Sturmian bounds for H₁₀⁹⁺ as a bicapped square antiprism

Nuclei 1–4 (charge 1) are at height z = 0.6, 0.84 from the z axis, at azimuths 0°, 90°, 180° and 270°; nuclei 5–8 (charge 1) are at height z = −0.6, 0.84 from the z axis, at azimuths 45°, 135°, 225° and 315°; nucleus 9 (charge 1) is at (0,0,1.8); nucleus 10 (charge 1) is at (0,0,−1.8). They are held fixed. An electron in ℝ³, at distances r₁, …, r₁₀ from them, has H = −½Δ − 1/r₁ − … − 1/r₁₀ in atomic units. We enclose its ground energy E.

Bounds are rounded outwards (lower ones down, upper ones up), and the ratios Mv/v up for E's lower bound and down for its upper one. Gaps and percentages of −E come from the printed bounds.

The point group D₄d makes the sites within {1–8} and {9,10} equivalent. The table gives the distances Rᵢⱼ, the potential of the other charges Zⱼ, and ⟨H⟩ (rounded up) in each nucleus's own 1s orbital. Distances, overlaps and matrices are shown rounded, but used unrounded.
site | to 1–8 | to 9,10 | Σ Zⱼ/Rᵢⱼ | 1s energy
1 | 1.19 (×2), 1.36 (×2), 1.68, 1.96 (×2) | 1.46, 2.54 | 5.84 | −5.55
9 | 1.46 (×4), 2.54 (×4) | 3.6 | 4.58 | −4.68
Site 1 gives E ≤ −5.55, and merging all 10 units of charge gives E ≥ −50.

In the inner product of −½Δ + k²/2, k/rᵢ = Σₙ Pᵢₙ/n, where Pᵢₙ projects on the n² Sturmians of shell n about site i (hydrogen orbitals, all with exponent k). So H ≥ −k²/2 exactly when K = Σ ZᵢPᵢₙ/n is at most k (Birman–Schwinger). Past shell N, replacing 1/n by 1/(N+1) raises K and gives a lower bound on E, while replacing it by 0 gives an upper bound. As Σₙ Pᵢₙ = 1, either leaves a finite matrix.

For N = 1, K ≤ 5 + ½Σ ZᵢPᵢ₁, and that sum's nonzero eigenvalues are those of Mᵢⱼ = S(Rᵢⱼ)Zⱼ, with the overlap S(R) = (1+kR)e^(−kR). For a positive v, the top one lies between the least and greatest (Mv)ᵢ/vᵢ (Collatz–Wielandt). At k = 5.6, S(1.19) = 0.0099, S(1.36) = 0.0042, S(1.46) = 0.0025, S(1.68) = 0.00085 and the rest are under 0.0005. With v = 1 the greatest ratio is 1.032. So K ≤ 5 + 1.032/2 ≤ 5.6, and E ≥ −15.68.
For the upper bound, K ≥ Σ ZᵢPᵢ₁. At k = 2.2, S(1.19) = 0.265, S(1.36) = 0.200, S(1.46) = 0.168, S(1.68) = 0.117, S(1.96) = 0.071, S(2.54) = 0.025 and S(3.6) = 0.0032. Here are M, with its columns summed over equivalent sites, and a v:
M | 1–8 | 9,10 | v | Mv/v
1 | 2.188 | 0.193 | 2 | 2.284
9 | 0.771 | 1.003 | 1 | 2.545
So K reaches 2.284 ≥ 2.2, and E ≤ −2.42.

More shells, with k tuned, give these bounds in interval arithmetic. Only functions invariant under D₄d are needed, as the ground state is positive.
N | functions | tail 10/(N+1) | lower | upper | gap/(−E) | time
1 | 2 | 5 | −15.3 | −2.5 | 177% | 20 ms
2 | 7 | 10/3 | −8.75 | −4.34 | 61% | 20 ms
3 | 16 | 5/2 | −7.51 | −5.87 | 23% | 10 ms
4 | 30 | 2 | −7.30 | −6.75 | 7.6% | 10 ms
6 | 80 | 10/7 | −7.238 | −7.183 | 0.76% | 30 ms
8 | 166 | 10/9 | −7.230 | −7.213 | 0.24% | 50 ms
12 | 488 | 10/13 | −7.2257 | −7.2211 | 0.064% | 0.2 s
16 | 1076 | 10/17 | −7.2249 | −7.2229 | 0.028% | 1.2 s
19 | 1740 | 1/2 | −7.2246 | −7.2234 | 0.017% | 3.4 s
From N = 12 to 19 the gap falls like N^−2.9. The upper bound passes site 1's −5.55 by N = 3. An uncertified Ritz calculation in 466 Gaussians gives −7.2241.

A cut only misprices the weight beyond it. Here, uncertified, are the N = 19 trial state's weights ⟨Pᵢₙ⟩ in percent, the Gaussians' ⟨1/rᵢ⟩ = −∂E/∂Zᵢ, and the same derivative of the N = 2 lower bound.
site | n=1 | 2 | 3 | 4 | 5 | 6 | n>6 | ⟨1/rᵢ⟩ | at N=2
1 | 9.5 | 25.8 | 35.8 | 22.2 | 5.1 | 0.7 | 0.9 | 0.908 | 1.47
9 | 0.9 | 5.6 | 18.6 | 31.3 | 26.1 | 11.9 | 5.6 | 0.567 | 1.18
So ⟨−½Δ⟩ ≈ −7.224 + 8×0.908 + 2×0.567 ≈ 1.2. Cutting only some sites from 12 shells to 2 drops the lower bound from −7.226 to −7.981 for {1–8} (10% of −E) and −7.668 for {9,10} (6.1%).

Multiplying every length by t, at N = 12, with the nuclear repulsion U ≥ 27.95/t:
t | E | gap/(−E) | E + U at least
0.25 | [−20.2904, −20.2871] | 0.016% | 91.5
0.5 | [−12.5539, −12.5500] | 0.031% | 43.3
0.75 | [−9.1529, −9.1487] | 0.046% | 28.1
1 | [−7.2257, −7.2211] | 0.064% | 20.7
1.25 | [−5.9804, −5.9753] | 0.085% | 16.3
1.5 | [−5.1078, −5.1020] | 0.11% | 13.5
2 | [−3.9638, −3.9560] | 0.20% | 10.0
E rises with t (Lieb–Simon), so each row's lower bound holds out to the next, starting from −50 at t = 0. That keeps E + U above hydrogen's −0.5 for all t ≤ 2.